Contact forces on a line: energy bounds for AAAABB with masses 6 : 1

Particles on a continuous line, at zero total momentum, have H = Σpᵢ²/2mᵢ − Σgᵢⱼ δ(xᵢ − xⱼ), with ħ = 1, masses m_A = 6 and m_B = 1, and couplings g_AA = 2, g_AB = 1 and g_BB = 1. Like particles are bosons. Bound the bottom E of the spectrum of AAAABB, and test its stability.

Bounds given as decimals are rounded outwards (lower ones down, upper ones up), and decimal values of ε down. Percentages come from the printed numbers.

Pairs. If the kinetic energy is shared out as Σaᵢⱼpᵢⱼ², with pᵢⱼ conjugate to xᵢ − xⱼ, each attractive pair contributes at least −g²/4a. With μ the reduced mass, the naive a = 1/(10μ) drops the pairs' overall motion, and Hall and Post's a = (mᵢ + mⱼ)/(2μΣm) does not. Their optimized version also mixes spectators' momenta into each pᵢⱼ (particles are numbered alphabetically). Percentages are gaps to the best upper bound, relative to its size.
The attractive pairs AA, AB and BB get a = (1/30, 7/60, 1/5) and E ≥ 6 × (−30) + 8 × (−15/7) − 5/4 = −5555/28 (167%), or a = (1/13, 49/312, 1/13) and E ≥ 6 × (−13) + 8 × (−78/49) − 13/4 ≥ −93.99 (26%). With p₁₂ = (p₁ − p₂)/2, p₁₅ = (p₁ − p₅)/2 + (13/29)(p₂ + p₃ + p₄) + (23/58)p₆ and p₅₆ = (p₅ − p₆)/2, the shares can be a = (0.082644, 0.12867, 0.17256), rounded down, and E ≥ −89.60 (20%).

Orderings. Cut space into the orderings of the particles, and split each contact's g into shares y and y′ for the two orderings that meet there. In one ordering, give the particles numbers u that step up by y from left to right. Completing the squares |∂ᵢΨ + 2mᵢuᵢΨ|², with Σmu shifted to 0, absorbs those shares and leaves the energy ε = −2[Σmu² − (Σmu)²/Σm], so E ≥ min ε. One choice is y = g/2. Another is Barta's, 2mᵢuᵢ = −∂ᵢ ln ψ for ψ = exp(−Σκᵢⱼ|xᵢ − xⱼ|) with κ = μg, and then ε is ψ's local energy. Mirror images are counted together.
Here κ = 6 (AA), 6/7 (AB) and 1/2 (BB).
ordering | ε for y = g/2 | 2mu from ψ | its ε
AAAABB | −4105/52 | −138/7, −54/7, 30/7, 114/7, 41/14, 55/14 | −72.99
AAABAB | −901/13 | −138/7, −54/7, 30/7, 17/14, 18, 55/14 | −74.34
AAABBA | −4429/52 | −138/7, −54/7, 30/7, 17/14, 31/14, 138/7 | −74.46
AABAAB | −880/13 | −138/7, −54/7, −1/2, 6, 18, 55/14 | −75.19
AABABA | −805/13 | −138/7, −54/7, −1/2, 6, 31/14, 138/7 | −75.32
AABBAA | −349/4 | −138/7, −54/7, −1/2, 1/2, 54/7, 138/7 | −74.95
ABAAAB | −909/13 | −138/7, −31/14, −6, 6, 18, 55/14 | −75.56
ABAABA | −64 | −138/7, −31/14, −6, 6, 31/14, 138/7 | −2119/28
BAAAAB | −76 | −55/14, −18, −6, 6, 18, 55/14 | −75.44
Halving is limited by AABBAA, where u = (0, 1, 3/2, 2, 5/2, 7/2) and E ≥ −2[493/4 − (91/2)²/26] = −349/4 (17%). Barta's choice is limited by ABAABA, and gives E ≥ −2119/28 (1.7%).

Best shares. Maximizing min ε, with y + y′ ≥ g at each contact, is a convex problem, whose solution is rounded here. The last column compares its multipliers with the orderings' probabilities in the best one-term trial state shown below, each rounded so that they add up to 1.
ordering | y | ε | probability
AAAABB | 1, 1, 1, 0.211, 0.5 | −74.45 | 0.328 / 0.348
AAABAB | 1, 1, 0.346, 0.789, 0.495 | −74.49 | 0.109 / 0.109
AAABBA | 1, 1, 0.276, 0.5, 0.505 | −74.45 | 0.022 / 0.021
AABAAB | 1, 0.475, 0.654, 1, 0.478 | −74.46 | 0.091 / 0.090
AABABA | 1, 0.41, 0.724, 0.612, 0.522 | −74.48 | 0.018 / 0.018
AABBAA | 1, 0.388, 0.5, 0.388, 1 | −74.42 | 0.007 / 0.007
ABAAAB | 0.599, 0.525, 1, 1, 0.461 | −74.44 | 0.116 / 0.113
ABAABA | 0.539, 0.59, 1, 0.59, 0.539 | −74.44 | 0.012 / 0.011
BAAAAB | 0.401, 1, 1, 1, 0.401 | −74.46 | 0.297 / 0.283
So E ≥ −74.49, and with six decimals in y, E ≥ −74.455 (0.020%, 0.09 s).

Upper bounds. The state exp(−Σ c × gap between neighbours) is continuous if each rate c depends only on the two groups that the gap separates, and an ordering then has weight Π1/c, as does its mirror image.
Barta's ψ has c = 138/7 (A|AAABB), 55/14 (B|AAAAB), 192/7 (AA|AABB), 307/14 (AB|AAAB), 48/7 (BB|AAAA), 162/7 (AAA|ABB) and 391/14 (AAB|AAB), and the weighted mean of its unrounded ε gives E ≤ −74.42. A sum of six such terms gives −74.440 (0.3 s).

Result. The same method bounds the fragments, whose energies are the break-up thresholds. For the whole cluster, −74.455 ≤ E ≤ −74.440. The thresholds obey E(AAAAB) ≥ −66.288, E(AAAA) + E(BB) ≥ −60.250, E(AAABB) ≥ −32.604 and E(AAAB) + E(AB) ≥ −28.001, and the rest are no lower than the last, so AAAABB is stable by at least 8.1.